Ground-state bootstrap of two capacitively coupled Josephson junctions

Superconducting islands 1 and 2 and the ground, 0, are joined by the junctions 1–2 (area 0.75) and 2–0. A junction of the default area, 1, has capacitance C and Josephson energy 6, in units of e²/2C. A further capacitance C joins each of 1–0 and 2–0. H = 4nᵀc⁻¹n + V, where c is the capacitance matrix in units of C, nⱼ = −i ∂/∂φⱼ counts Cooper pairs, with no cut-off, and
  V = −6 cos φ₂ − 4.5 cos(φ₁ − φ₂).
Bound the ground energy E₀ on both sides.

Bounds, including derived ones, are rounded outwards (lower ones down, upper ones up). Gaps and growth factors come from the printed numbers.

Here c = [1.75, −0.75; −0.75, 2.75], so the charging energy is (44n₁² + 24n₁n₂ + 28n₂²)/17. The ground state is invariant under (φ₁, φ₂) → (−φ₁, −φ₂). For an angle θ, write i[H, θ] = 2κm with [θ, m] = i, and V′ = i[m, V]. The stationarity of m sin tθ is the recursion 2κt⟨m cos tθ m⟩ = ⟨V′ sin tθ⟩ − ½κt³⟨cos tθ⟩. For instance, at t = 1:
  θ = φ₁ − φ₂: κ = 48/17, m = (2n₁ − n₂)/3, V′ = −2 sin φ₂ + 4.5 sin(φ₁ − φ₂)
    ⟨m cos θ m⟩ = (153 + 68⟨cos φ₁⟩ − 96⟨cos(φ₁ − φ₂)⟩ − 68⟨cos(φ₁ − 2φ₂)⟩ − 153⟨cos(2φ₁ − 2φ₂)⟩)/384
  θ = φ₂: κ = 28/17, m = (3n₁ + 7n₂)/7, V′ = (42 sin φ₂ − 18 sin(φ₁ − φ₂))/7
    ⟨m cos θ m⟩ = (357 + 153⟨cos φ₁⟩ − 98⟨cos φ₂⟩ − 357⟨cos 2φ₂⟩ − 153⟨cos(φ₁ − 2φ₂)⟩)/392

For a real periodic F, H is the local energy ε = (H exp F)/exp F plus a positive form in the operators ∂ⱼ − ∂ⱼF. Take
  F = cos φ₂ + 0.7 cos(φ₁ − φ₂)
  ∂₁F = −0.7 sin(φ₁ − φ₂)
  ∂₂F = −sin φ₂ + 0.7 sin(φ₁ − φ₂)
  ε = (−1288 − 560 cos φ₁ − 3700 cos φ₂ − 2145 cos(φ₁ − φ₂) + 700 cos 2φ₂ + 560 cos(φ₁ − 2φ₂) + 588 cos(2φ₁ − 2φ₂))/850
A sum of squares proves ε ≥ −7.13, so E₀ ≥ −7.13. With more harmonics,
  F = 0.2 cos φ₁ + 1.47 cos φ₂ + 0.82 cos(φ₁ − φ₂) − 0.08 cos 2φ₂ − 0.02 cos(φ₁ − 2φ₂) − 0.04 cos(2φ₁ − 2φ₂)
  ε = (−239019 − 53648 cos φ₁ − 292264 cos φ₂ + 3376 cos 2φ₁ + 28136 cos(φ₁ + φ₂) − 181128 cos(φ₁ − φ₂) + 106863 cos 2φ₂ + 35648 cos(2φ₁ − φ₂) − 1920 cos(φ₁ + 2φ₂) + 90112 cos(φ₁ − 2φ₂) − 32928 cos 3φ₂ + 41888 cos(2φ₁ − 2φ₂) − 16964 cos(φ₁ − 3φ₂) + 1792 cos 4φ₂ − 2560 cos(3φ₁ − 2φ₂) − 14656 cos(2φ₁ − 3φ₂) + 704 cos(φ₁ − 4φ₂) − 15744 cos(3φ₁ − 3φ₂) + 1132 cos(2φ₁ − 4φ₂) + 512 cos(3φ₁ − 4φ₂) + 768 cos(4φ₁ − 4φ₂))/85000
Now ε ≥ −6.37, so E₀ ≥ −6.37.

At level L, an operator O combines products of up to L of V's exponentials, and of up to L − 1 with one nⱼ. Every state has ⟨O†O⟩ ≥ 0, and the ground state is stationary and has ⟨O†[H, O]⟩ ≥ 0 too. The least and greatest ⟨H⟩ that they allow bound E₀, by exactly checked semidefinite duals. The gap is from the lower bound to the best trial energy, relative to the zero-point energy, E₀ − min V ≈ 4.33.

L | operators | lower, from ⟨O†O⟩ alone | lower | upper | gap | seconds
1 | 7 | −6.64 | −6.54 | none | 0.085 | 0.06
2 | 23 | −6.211 | −6.1802 | −5.09 | 0.0022 | 0.2
3 | 51 | −6.1790 | −6.17073 | −6.04 | 5.6×10⁻⁵ | 1
4 | 91 | −6.1730 | −6.170503 | −6.111 | 3.7×10⁻⁶ | 7

Trial states give E₀ ≤ −5.62 (a product state) and E₀ ≤ −6.170487 (all |nⱼ| ≤ 15). The bootstrap's upper bound can't pass about −6.154, the ground energy with n shifted by (0.5, 0), whose commutators are the same. With constraints left out at level 2:

restriction | lower | distance from the best trial energy grows by
no exponential multiplies an nⱼ | −6.264 | ×9.6
only multiples of one term's angle | −6.183 | ×1.3
⟨O†[H, O]⟩ ≥ 0 only at level 1, stationarity kept | −6.210 | ×4.1
no product of two exponentials | −6.230 | ×6.1
no new operator uses φ₂ | −6.33 | ×16

The constraints bound other means too. The last two columns are uncertified.

mean of | certified at level 2, with ⟨H⟩ ≤ the trial energy | an optimum of ⟨O†O⟩ ≥ 0 at level 1 | product state
cos(φ₁ − φ₂) | [0.710, 0.730] | 0.73 | 0.59
cos φ₂ | [0.8154, 0.8206] | 0.82 | 0.85
n₁² | [0.377, 0.415] | 0.30 | 0.33
n₁n₂ | [−0.295, −0.270] | −0.21 | 0 within 10⁻⁴
n₂² | [0.815, 0.838] | 0.66 | 0.77

O = −sin φ₂ − 0.6 sin(φ₁ − φ₂) has zero mean, ⟨O[H, O]⟩ ≤ 1.188 and ⟨O²⟩ ≥ 0.317, so E₁ − E₀ ≤ 3.748 (diagonalization gives 3.158). The harmonic approximation min V + ½Σω, with min V ≈ −10.5 and ω ≈ 3.52, 5.72, gives −5.88, which is provably too high.